From DQG towards DQG+T1+T2, one inequality at a time: FNSi, (4e, 4o)

The model geometry is linear, with these bond lengths in Å: N–F 1.31; Si–N 1.56. H is the Coulomb Hamiltonian of 4 electrons in the 4 natural orbitals of a ¹A₁ CASSCF/cc-pVDZ solution, with 13 inner orbitals (9 a₁, 2 b₁, 2 b₂) kept full. This finite model is defined by its integrals in double precision, and its lower bounds say nothing about the continuum.

Orbitals (C2v labels; main atomic weights):
1 (b₁), 2 (b₂): π(Si–N); N 2p 71%, Si 3p 27%
3 (b₁), 4 (b₂): π*(Si–N); Si 3p 62%, N 2p 26%, non-valence 10%

The determinant Φ with occupations |2200⟩ lies at −442.6860 hartree. E is H's lowest singlet eigenvalue, in millihartree (mEh) from there, and −E will be called the correlation energy. Starting from the DQG lower bound, how much does each short violated inequality of type T1 or T2 buy?

Energy bounds are rounded outwards (lower ones down, upper ones up). The gaps and percentages that follow come from the printed numbers.

⟨H⟩ is linear in the one- and two-electron density matrices (the moments), so its minimum under conditions that every state obeys is a lower bound, here certified in interval arithmetic. The minimizing moments are called the optimum. With annihilators a, occupations n = a†a and their total N, ⟨B†B⟩ ≥ 0 for any linear combination B of monomials aa (D), a†a† (Q) or a†a (G). For aaa (T1) or a†aa (T2), the three-electron terms cancel in ⟨B†B + BB†⟩ ≥ 0. The moments are spin-invariant, and obey the sum rules ⟨X(N − 4)⟩ = ⟨XS_z⟩ = 0 for X = 1 or a†a.

Full CI (12 ¹A₁ functions) gives a state Ψ with the leading weights |2200⟩ 0.941, |1111⟩ 0.023, |0220⟩ 0.017, |2002⟩ 0.017, |0022⟩ 0.0014, |2020⟩ 0.00029 and occupations 1.940, 1.940, 0.060, 0.060. Ψ proves E ≤ −71.672 and is numerically exact, so a lower bound's gap to that is its own slack. DQG gives E ≥ −74.014, a gap of 3.3% of the correlation energy, and DQG+T1+T2 gives E ≥ −72.389 (1.0%, in 0.1 s). Each step below finds a few monomials that expose a violation in the last optimum, imposes the condition on all their combinations (a small block of its matrix), and minimizes again. Progress is given as a share of the way from DQG to DQG+T1+T2. Moments are uncertified, and those of the DQG optimum include the occupations 1.934, 1.934, 0.066, 0.066.

Step 1. The optimum violates T1 on orbitals 1, 2 [π(Si–N)] and 3, 4 [π*(Si–N)]. Take B₁ = a₃↑a₂↓a₂↑ and B₂ = a₄↓a₂↑a₁↑ (braces are anticommutators).
rounded mean of | Ψ | DQG
{B₁†, B₁} = n₂↑n₂↓n₃↑ + (1−n₂↑)(1−n₂↓)(1−n₃↑) = 1 − n₂↑ − n₂↓ − n₃↑ + n₂↑n₂↓ + n₂↑n₃↑ + n₂↓n₃↑ | 0.0336 | 0.0378
{B₂†, B₂} = n₁↑n₂↑n₄↓ + (1−n₁↑)(1−n₂↑)(1−n₄↓) | 0.0070 | 0.0067
{B₁†, B₂} = −[n₂↑ + (1−n₂↑)]a†₂↓a†₃↑a₄↓a₁↑ = −a†₂↓a†₃↑a₄↓a₁↑ | 0.0153 | 0.0169
In the last column the cross term's size exceeds the Cauchy–Schwarz limit √(0.0378×0.0067) = 0.0159. For B = B₁ − 2B₂, ⟨B†B + BB†⟩ = 0.0378 + 4×0.0067 − 4×0.0169 = −0.0030, against 0.0004 in Ψ. Then E ≥ −73.745, up by 0.269, and 17% of the way.

Step 2. The optimum violates T1 on orbitals 1, 2 [π(Si–N)] and 3, 4 [π*(Si–N)]. Take B₁ = a₄↑a₃↑a₁↓ and B₂ = a₄↓a₄↑a₂↑.
rounded mean of | Ψ | after step 1
{B₁†, B₁} = n₁↓n₃↑n₄↑ + (1−n₁↓)(1−n₃↑)(1−n₄↑) = 1 − n₁↓ − n₃↑ − n₄↑ + n₁↓n₃↑ + n₁↓n₄↑ + n₃↑n₄↑ | 0.0070 | 0.0077
{B₂†, B₂} = n₂↑n₄↑n₄↓ + (1−n₂↑)(1−n₄↑)(1−n₄↓) | 0.0006 | −0.0001
{B₁†, B₂} = −[n₄↑ + (1−n₄↑)]a†₁↓a†₃↑a₄↓a₂↑ = −a†₁↓a†₃↑a₄↓a₂↑ | −0.0020 | −0.0023
The last column's −0.0001 for B₂ is already impossible, and the cross term makes it worse. For B = B₁ + 3B₂, ⟨B†B + BB†⟩ = 0.0077 − 9×0.0001 − 6×0.0023 = −0.0070, against 0.0004 in Ψ. Then E ≥ −73.570, up by 0.175, and 27% of the way.

Step 3. The optimum violates T1 on orbitals 1, 2 [π(Si–N)] and 3, 4 [π*(Si–N)]. Take B₁ = a₄↑a₁↓a₁↑ and B₂ = a₃↓a₂↑a₁↑.
rounded mean of | Ψ | after step 2
{B₁†, B₁} = n₁↑n₁↓n₄↑ + (1−n₁↑)(1−n₁↓)(1−n₄↑) = 1 − n₁↑ − n₁↓ − n₄↑ + n₁↑n₁↓ + n₁↑n₄↑ + n₁↓n₄↑ | 0.0336 | 0.0361
{B₂†, B₂} = n₁↑n₂↑n₃↓ + (1−n₁↑)(1−n₂↑)(1−n₃↓) | 0.0070 | 0.0076
{B₁†, B₂} = [n₁↑ + (1−n₁↑)]a†₁↓a†₄↑a₃↓a₂↑ = a†₁↓a†₄↑a₃↓a₂↑ | −0.0153 | −0.0171
In the last column the cross term's size exceeds the Cauchy–Schwarz limit √(0.0361×0.0076) = 0.0166. For B = B₁ + 2B₂, ⟨B†B + BB†⟩ = 0.0361 + 4×0.0076 − 4×0.0171 = −0.0019, against 0.0004 in Ψ. Then E ≥ −73.544, up by 0.026, and 29% of the way.

Step 4. The optimum violates T1 on orbitals 1 [π(Si–N)] and 3, 4 [π*(Si–N)]. Take B₁ = a₄↑a₃↑a₁↓ and B₂ = a₄↓a₃↑a₁↑.
rounded mean of | Ψ | after step 3
{B₁†, B₁} = n₁↓n₃↑n₄↑ + (1−n₁↓)(1−n₃↑)(1−n₄↑) = 1 − n₁↓ − n₃↑ − n₄↑ + n₁↓n₃↑ + n₁↓n₄↑ + n₃↑n₄↑ | 0.00703 | 0.00783
{B₂†, B₂} = n₁↑n₃↑n₄↓ + (1−n₁↑)(1−n₃↑)(1−n₄↓) | 0.00143 | 0.00128
{B₁†, B₂} = [n₃↑ + (1−n₃↑)]a†₁↓a†₄↑a₄↓a₁↑ = a†₁↓a†₄↑a₄↓a₁↑ | 0.00315 | 0.00379
In the last column the cross term's size exceeds the Cauchy–Schwarz limit √(0.00783×0.00128) = 0.00317. For B = B₁ − 2B₂, ⟨B†B + BB†⟩ = 0.00783 + 4×0.00128 − 4×0.00379 = −0.00221, against 0.00015 in Ψ. Then E ≥ −73.529, up by 0.015, and 30% of the way.

Step 5. The optimum violates T1 on orbitals 1, 2 [π(Si–N)] and 3, 4 [π*(Si–N)]. Take B₁ = a₃↓a₃↑a₂↑ and B₂ = a₄↑a₃↓a₁↑.
rounded mean of | Ψ | after step 4
{B₁†, B₁} = n₂↑n₃↑n₃↓ + (1−n₂↑)(1−n₃↑)(1−n₃↓) = 1 − n₂↑ − n₃↑ − n₃↓ + n₂↑n₃↑ + n₂↑n₃↓ + n₃↑n₃↓ | 0.03360 | 0.03573
{B₂†, B₂} = n₁↑n₃↓n₄↑ + (1−n₁↑)(1−n₃↓)(1−n₄↑) | 0.01476 | 0.01636
{B₁†, B₂} = −[n₃↓ + (1−n₃↓)]a†₂↑a†₃↑a₄↑a₁↑ = −a†₂↑a†₃↑a₄↑a₁↑ | 0.02226 | 0.02442
In the last column the cross term's size exceeds the Cauchy–Schwarz limit √(0.03573×0.01636) = 0.02418. For B = 2B₁ − 3B₂, ⟨B†B + BB†⟩ = 4×0.03573 + 9×0.01636 − 12×0.02442 = −0.00288, against 0.00012 in Ψ. Then E ≥ −73.515, up by 0.014, and 31% of the way.

Step 6. The optimum violates T1 on orbitals 1, 2 [π(Si–N)] and 3, 4 [π*(Si–N)]. Take B₁ = a₄↑a₂↑a₁↓ and B₂ = a₃↑a₁↓a₁↑.
rounded mean of | Ψ | after step 5
{B₁†, B₁} = n₁↓n₂↑n₄↑ + (1−n₁↓)(1−n₂↑)(1−n₄↑) = 1 − n₁↓ − n₂↑ − n₄↑ + n₁↓n₂↑ + n₁↓n₄↑ + n₂↑n₄↑ | 0.00143 | 0.00146
{B₂†, B₂} = n₁↑n₁↓n₃↑ + (1−n₁↑)(1−n₁↓)(1−n₃↑) | 0.00058 | 0.00051
{B₁†, B₂} = −[n₁↓ + (1−n₁↓)]a†₂↑a†₄↑a₃↑a₁↑ = −a†₂↑a†₄↑a₃↑a₁↑ | 0.00091 | 0.00098
In the last column the cross term's size exceeds the Cauchy–Schwarz limit √(0.00146×0.00051) = 0.00086. For B = B₁ − 2B₂, ⟨B†B + BB†⟩ = 0.00146 + 4×0.00051 − 4×0.00098 = −0.00042, against 0.00011 in Ψ. Then E ≥ −73.500, up by 0.015, and 32% of the way.

Step 7. The optimum violates T1 on orbitals 1, 2 [π(Si–N)] and 3, 4 [π*(Si–N)]. Take B₁ = a₃↓a₃↑a₂↑, B₂ = a₃↑a₂↑a₁↓, B₃ = a₄↑a₃↑a₁↓ and B₄ = a₄↑a₂↓a₂↑.
rounded mean of | Ψ | after step 6
{B₁†, B₁} = n₂↑n₃↑n₃↓ + (1−n₂↑)(1−n₃↑)(1−n₃↓) = 1 − n₂↑ − n₃↑ − n₃↓ + n₂↑n₃↑ + n₂↑n₃↓ + n₃↑n₃↓ | 0.03360 | 0.03577
{B₂†, B₂} = n₁↓n₂↑n₃↑ + (1−n₁↓)(1−n₂↑)(1−n₃↑) | 0.01476 | 0.01639
{B₃†, B₃} = n₁↓n₃↑n₄↑ + (1−n₁↓)(1−n₃↑)(1−n₄↑) | 0.00703 | 0.00827
{B₄†, B₄} = n₂↑n₂↓n₄↑ + (1−n₂↑)(1−n₂↓)(1−n₄↑) | 0.00058 | 0.00057
{B₁†, B₂} = [n₂↑n₃↑ − (1−n₂↑)(1−n₃↑)]a†₃↓a₁↓ = −(1 − n₂↑ − n₃↑)a†₃↓a₁↓ | 0.00022 | 0.00091
{B₁†, B₃} = [n₃↑ + (1−n₃↑)]a†₂↑a†₃↓a₄↑a₁↓ = a†₂↑a†₃↓a₄↑a₁↓ | −0.01535 | −0.01722
{B₁†, B₄} = [n₂↑ + (1−n₂↑)]a†₃↑a†₃↓a₄↑a₂↓ = a†₃↑a†₃↓a₄↑a₂↓ | −0.00009 | −0.00036
{B₂†, B₃} = −[n₁↓n₃↑ − (1−n₁↓)(1−n₃↑)]a†₂↑a₄↑ = (1 − n₁↓ − n₃↑)a†₂↑a₄↑ | 0.00014 | 0.00048
{B₂†, B₄} = −[n₂↑ + (1−n₂↑)]a†₁↓a†₃↑a₄↑a₂↓ = −a†₁↓a†₃↑a₄↑a₂↓ | 0.00292 | 0.00313
{B₃†, B₄} = [n₄↑ + (1−n₄↑)]a†₁↓a†₃↑a₂↓a₂↑ = a†₁↓a†₃↑a₂↓a₂↑ | 0.00009 | 0.00012
For B = 2B₁ − B₂ + 4B₃ + 4B₄, the last column gives ⟨B†B + BB†⟩ = 4×0.03577 + 0.01639 + 16×0.00827 + 16×0.00057 − 4×0.00091 − 16×0.01722 − 16×0.00036 − 8×0.00048 − 8×0.00313 + 32×0.00012 = −0.00905, against 0.00140 in Ψ. Then E ≥ −73.495, up by 0.005, and 32% of the way.

Step 8. The optimum violates T1 on orbitals 1, 2 [π(Si–N)] and 3, 4 [π*(Si–N)]. Take B₁ = a₄↑a₁↓a₁↑, B₂ = a₃↓a₂↑a₁↑ and B₃ = a₄↓a₄↑a₂↑.
rounded mean of | Ψ | after step 7
{B₁†, B₁} = n₁↑n₁↓n₄↑ + (1−n₁↑)(1−n₁↓)(1−n₄↑) = 1 − n₁↑ − n₁↓ − n₄↑ + n₁↑n₁↓ + n₁↑n₄↑ + n₁↓n₄↑ | 0.03360 | 0.03566
{B₂†, B₂} = n₁↑n₂↑n₃↓ + (1−n₁↑)(1−n₂↑)(1−n₃↓) | 0.00703 | 0.00830
{B₃†, B₃} = n₂↑n₄↑n₄↓ + (1−n₂↑)(1−n₄↑)(1−n₄↓) | 0.00058 | 0.00060
{B₁†, B₂} = [n₁↑ + (1−n₁↑)]a†₁↓a†₄↑a₃↓a₂↑ = a†₁↓a†₄↑a₃↓a₂↑ | −0.01535 | −0.01720
{B₁†, B₃} = −[n₄↑ + (1−n₄↑)]a†₁↑a†₁↓a₄↓a₂↑ = −a†₁↑a†₁↓a₄↓a₂↑ | 0.00009 | 0.00011
{B₂†, B₃} = −[n₂↑ + (1−n₂↑)]a†₁↑a†₃↓a₄↓a₄↑ = −a†₁↑a†₃↓a₄↓a₄↑ | −0.00009 | −0.00043
For B = B₁ + 2B₂ + B₃, the last column gives ⟨B†B + BB†⟩ = 0.03566 + 4×0.00830 + 0.00060 − 4×0.01720 + 2×0.00011 − 4×0.00043 = −0.00084, against 0.00072 in Ψ. Then E ≥ −73.492, up by 0.003, and 32% of the way.

Some later steps, taken in the same way:
step | type | the block's lowest eigenvalue | E ≥ | of the way | gap over −E
10 | T1 | −0.00030 | −73.486 | 32% | 2.5%
15 | T1 | −0.000021 | −73.478 | 33% | 2.5%
20 | T1 | −0.000002 | −73.476 | 33% | 2.5%
25 | T1 | −0.000002 | −73.475 | 33% | 2.5%

At step 10, withdrawing the block of step 1, 2, 3, 4, 5, 6, 7 or 8 would cost under 0.001, 0.006, under 0.001, 0.013, under 0.001, 0.007, 0.008 or 0.001 mEh. After step 25 the search finds nothing more to add. After step 25, the whole matrices still have an eigenvalue of −0.00002 in T1 and −0.0018 in T2.